Positive operators on two qubits: is AB + BA ≥ 0?

X, Y, Z are Pauli matrices, and a string is a product of them. Show that A and B are nonnegative, and decide whether AB + BA ≥ 0, as it would be for numbers.
  (a) A = 8 + 2X₂ + 4X₁X₂ + 2X₁Z₂; B = 3 + 2X₂ + Z₁X₂
  (b) A = 9 + 4X₂ − 3X₁X₂ + 3X₁Z₂; B = 5 − 4X₂ − Z₁X₂
  (c) A = 7 − X₂ + 4X₁X₂ − X₁Z₂; B = 4 − 2X₂ + 2Z₁X₂
  (d) A = 5 − 2X₂ + X₁X₂ − X₁Z₂; B = 5 + 4X₂ + Z₁X₂

Bounds are rounded outwards (lower ones down, upper ones up).

(a) A sum Σ aP of mutually anticommuting strings squares to Σ a², so it is at least −√(Σ a²). Splitting the terms into such groups,
  4X₁X₂ + 2X₁Z₂ ≥ −√(16 + 4) = −2√5
  2X₂ ≥ −2
and A ≥ 6 − 2√5 ≥ 1.52. Likewise
  2X₂ + Z₁X₂ ≥ −3 (term by term)
and B ≥ 0. If A and B commuted, that would settle it. But AB − BA = −8iY₁ + 8iX₁Y₂.

Anticommuting pairs drop out of the symmetric product: AB + BA = 56 + 4Z₁ + 44X₂ + 16X₁ + 24X₁X₂ + 4Y₁Y₂ + 12X₁Z₂ + 16Z₁X₂. The question is whether M = AB + BA = 56 + 4H is nonnegative, where H = Z₁ + 11X₂ + 4X₁ + 6X₁X₂ + Y₁Y₂ + 3X₁Z₂ + 4Z₁X₂.

Take the state (unnormalized, with Z = 1 on ↑):
  5|↑↑⟩ − 5|↑↓⟩ + |↓↑⟩ − 2|↓↓⟩ on sites 1 and 2, with ⟨X₁⟩ = 6/11, ⟨Z₁⟩ = 9/11, ⟨X₂⟩ = −54/55, ⟨X₁X₂⟩ = −6/11, ⟨X₁Z₂⟩ = −2/11, ⟨Y₁Y₂⟩ = 2/11, ⟨Z₁X₂⟩ = −46/55
This gives ⟨H⟩ = 9/11 + 11·(−54/55) + 4·(6/11) + 6·(−6/11) + 2/11 + 3·(−2/11) + 4·(−46/55) = −813/55 ≤ −14.7818. Then ⟨M⟩ = 56 + 4·(−813/55) = −172/55 ≤ −3.1272, so the inequality is false. M's least eigenvalue (uncertified) is about −3.136.

(b) Grouping the terms,
  4X₂ + 3X₁Z₂ ≥ −√(16 + 9) = −5
  −3X₁X₂ ≥ −3
and A ≥ 1. Likewise
  −4X₂ − Z₁X₂ ≥ −5 (term by term)
and B ≥ 0. But AB − BA = −6iY₁ − 24iX₁Y₂.

Now AB + BA = 58 − 8Z₁ − 32X₂ + 24X₁ − 30X₁X₂ − 6Y₁Y₂ + 30X₁Z₂ − 18Z₁X₂. The question is whether M = AB + BA = 58 + 2H is nonnegative, where H = −4Z₁ − 16X₂ + 12X₁ − 15X₁X₂ − 3Y₁Y₂ + 15X₁Z₂ − 9Z₁X₂.

Take the state:
  3|↑↑⟩ + 2|↑↓⟩ − |↓↑⟩ + |↓↓⟩ on sites 1 and 2, with ⟨X₁⟩ = −2/15, ⟨Z₁⟩ = 11/15, ⟨X₂⟩ = 2/3, ⟨X₁X₂⟩ = 2/15, ⟨X₁Z₂⟩ = ⟨Y₁Y₂⟩ = −2/3, ⟨Z₁X₂⟩ = 14/15
This gives ⟨H⟩ = −4·(11/15) − 16·(2/3) + 12·(−2/15) − 15·(2/15) − 3·(−2/3) + 15·(−2/3) − 9·(14/15) = −168/5 = −33.6. Then ⟨M⟩ = 58 + 2·(−33.6) = −9.2, so the inequality is false. M's least eigenvalue is about −9.227.

(c) Grouping the terms,
  4X₁X₂ − X₁Z₂ ≥ −√(16 + 1) = −√17
  −X₂ ≥ −1
and A ≥ 6 − √17 ≥ 1.87. Likewise
  −2X₂ + 2Z₁X₂ ≥ −4 (term by term)
and B ≥ 0. But AB − BA = −16iY₁ + 4iX₁Y₂.

Now AB + BA = 60 − 4Z₁ − 36X₂ − 16X₁ + 32X₁X₂ − 4Y₁Y₂ − 8X₁Z₂ + 28Z₁X₂. The question is whether M = AB + BA = 60 + 4H is nonnegative, where H = −Z₁ − 9X₂ − 4X₁ + 8X₁X₂ − Y₁Y₂ − 2X₁Z₂ + 7Z₁X₂.

Take the state:
  |↑↑⟩ + 2|↑↓⟩ − 5|↓↑⟩ − 5|↓↓⟩ on sites 1 and 2, with ⟨X₁⟩ = ⟨X₁X₂⟩ = −6/11, ⟨Z₁⟩ = −9/11, ⟨X₂⟩ = 54/55, ⟨X₁Z₂⟩ = 2/11, ⟨Y₁Y₂⟩ = −2/11, ⟨Z₁X₂⟩ = −46/55
This gives ⟨H⟩ = 9/11 − 9·(54/55) − 4·(−6/11) + 8·(−6/11) + 2/11 − 2·(2/11) + 7·(−46/55) = −893/55 ≤ −16.2363. Then ⟨M⟩ = 60 + 4·(−893/55) = −272/55 ≤ −4.9454, so the inequality is false. M's least eigenvalue is about −5.063.

(d) Grouping the terms,
  −2X₂ − X₁Z₂ ≥ −√(4 + 1) = −√5
  X₁X₂ ≥ −1
and A ≥ 4 − √5 ≥ 1.76. Likewise
  4X₂ + Z₁X₂ ≥ −5 (term by term)
and B ≥ 0. But AB − BA = −2iY₁ − 8iX₁Y₂.

Now AB + BA = 34 − 4Z₁ + 20X₂ + 8X₁ + 10X₁X₂ − 2Y₁Y₂ − 10X₁Z₂ + 10Z₁X₂. The question is whether M = AB + BA = 34 + 2H is nonnegative, where H = −2Z₁ + 10X₂ + 4X₁ + 5X₁X₂ − Y₁Y₂ − 5X₁Z₂ + 5Z₁X₂.

Take the state:
  4|↑↑⟩ − 4|↑↓⟩ + |↓↑⟩ on sites 1 and 2, with ⟨X₁⟩ = ⟨X₁Z₂⟩ = 8/33, ⟨Z₁⟩ = 31/33, ⟨X₂⟩ = ⟨Z₁X₂⟩ = −32/33, ⟨X₁X₂⟩ = ⟨Y₁Y₂⟩ = −8/33
This gives ⟨H⟩ = −2·(31/33) + 10·(−32/33) + 4·(8/33) + 5·(−8/33) + 8/33 − 5·(8/33) + 5·(−32/33) = −194/11 ≤ −17.6363. Then ⟨M⟩ = 34 + 2·(−194/11) = −14/11 ≤ −1.2727, so the inequality is false. M's least eigenvalue is about −1.516.